The best order of 6 unequal ions in a linear harmonic trap

6 classical particles move on the x axis: 4 of kind A (charge q = 1, trap energy 0.5x²), 1 of kind B (charge q = 2, trap energy x²) and 1 of kind C (charge q = 4, trap energy 2x²). A pair at distance r adds qq′/r. Find the order in the ground state, and enclose its energy E₀.

Bounds, including the cost of other orders, are rounded outwards (lower ones down, upper ones up), and the closest rival's energy down and its slack up. Percentages come from the printed bounds.

Clusters first. Write each trap energy as kx²/2. The k total 10, so Lagrange's identity bounds the trap energy below by Σ_pairs kk′r²/20, and each pair can be minimized alone.
pair | number | energy | best r | minimum
AA | 6 | (1/20)r² + 1/r | 2.154 | 0.6962
AB | 4 | (1/10)r² + 2/r | 2.154 | 1.3925
AC | 4 | (1/5)r² + 4/r | 2.154 | 2.7850
BC | 1 | (2/5)r² + 8/r | 2.154 | 5.5699
So E₀ ≥ 26.45. The sum of a triple's three such pair energies has the minimum (certified as below) AAA 2.330 (×4), ABA 3.795 (×6), ACA 6.639 (×6), ACB 10.431 (×4). Each pair lies in 4 triples, and dividing the total by 4 gives E₀ ≥ 28.41. The 15 clusters of 4, divided by 6, give 30.34. The 6 clusters of 5, divided by 4, give 31.80.

In a fixed order each pair energy is convex in x′ − x, so it lies above its tangent at trial positions, a constant force qq′/r². The particles then decouple. With G the net force on one from the others, minimizing kx²/2 − Gx gives E ≥ E_trial − Σ (kx − G)²/(2k) for that whole order. Take AABCAA at −2.63, −1.8, −0.88, 0.48, 1.71, 2.56. For each later particle, a row gives the distance, the pair energy and the force on that particle.
A₁ | 0.83, 1.20482, 1.4516 | 1.75, 1.14286, 0.6531 | 3.11, 1.28617, 0.4136 | 4.34, 0.23041, 0.0531 | 5.19, 0.19268, 0.0371
A₂ | 0.92, 2.17391, 2.3629 | 2.28, 1.75439, 0.7695 | 3.51, 0.2849, 0.0812 | 4.36, 0.22936, 0.0526
B₃ | 1.36, 5.88235, 4.3253 | 2.59, 0.7722, 0.2981 | 3.44, 0.5814, 0.169
C₄ | 1.23, 3.25203, 2.6439 | 2.08, 1.92308, 0.9246
A₅ | 0.85, 1.17647, 1.3841
particle | G | kx | slack
A₁ | −2.6085 | −2.63 | 0.00023
A₂ | −1.8146 | −1.8 | 0.00011
B₃ | −1.7764 | −1.76 | 6.7×10⁻⁵
C₄ | 1.9399 | 1.92 | 5.0×10⁻⁵
A₅ | 1.6922 | 1.71 | 0.00016
A₆ | 2.5674 | 2.56 | 2.7×10⁻⁵
The rows' pair energies sum to 4.05694 + 4.44256 + 7.23595 + 5.17511 + 1.17647, and the trap adds 11.05250. The minimum for AABCAA is therefore in [33.13888, 33.13953].

trial for AABCAA | lower | upper | gap/E₀
equal spacing 1 from −2.6, matched to the equilibrium | 24 | 35 | 33%
equilibrium rounded to 0.1 | 33.01 | 33.16 | 0.45%
equilibrium rounded to 0.01 | 33.13888 | 33.13953 | 0.0020%
equilibrium rounded to 0.001 | 33.139449 | 33.139461 | 3.6×10⁻⁵%
Measured from the final upper bound, the cluster bounds leave 20%, 14%, 8.4% and 4.0%.

The closest rival, AAACBA, taken at −2.64, −1.82, −1.1, 0.04, 1.45, 2.53, has the unbalanced forces 0.017, −0.018, −0.011, −0.038, 0.023, −0.004, so it can't go below its energy less its slack, 33.1775 − 0.0007 = 33.1768. Certifying all 15 orders (up to reflection) at their equilibria, in interval arithmetic, took 0.02 s.
rank | order | spacings | E, at least
1 | AABCAA | 0.83, 0.92, 1.36, 1.23, 0.85 | 33.139459
2 | AAACBA | 0.82, 0.72, 1.14, 1.41, 1.08 | 33.1773
3 | AACABA | 0.85, 1.22, 1.12, 0.89, 1.06 | 33.2225
4 | AAACAB | 0.82, 0.72, 1.14, 1.16, 0.97 | 33.407
5 | AABACA | 0.82, 0.90, 0.85, 1.12, 1.41 | 33.497
6 | AAABCA | 0.80, 0.70, 0.85, 1.35, 1.42 | 33.506
7 | AACAAB | 0.85, 1.22, 1.11, 0.68, 0.93 | 33.518
8 | AAAACB | 0.80, 0.69, 0.66, 1.10, 1.52 | 33.646
9 | ABAACA | 1.04, 0.85, 0.65, 1.10, 1.41 | 33.648
10 | ACAAAB | 1.41, 1.09, 0.64, 0.65, 0.91 | 33.967
11 | AAABAC | 0.80, 0.69, 0.83, 0.83, 1.13 | 34.27
12 | AABAAC | 0.81, 0.89, 0.81, 0.64, 1.11 | 34.33
13 | AAAABC | 0.79, 0.68, 0.64, 0.81, 1.36 | 34.34
14 | ABAAAC | 1.03, 0.83, 0.62, 0.63, 1.11 | 34.50
15 | BAAAAC | 0.90, 0.64, 0.61, 0.62, 1.10 | 34.83
The first equilibrium's energy is at most 33.139460. So 33.139459 ≤ E₀ ≤ 33.139460, and the ground state is AABCAA. Any inequivalent order costs at least 0.037 more, about 0.11% of E₀.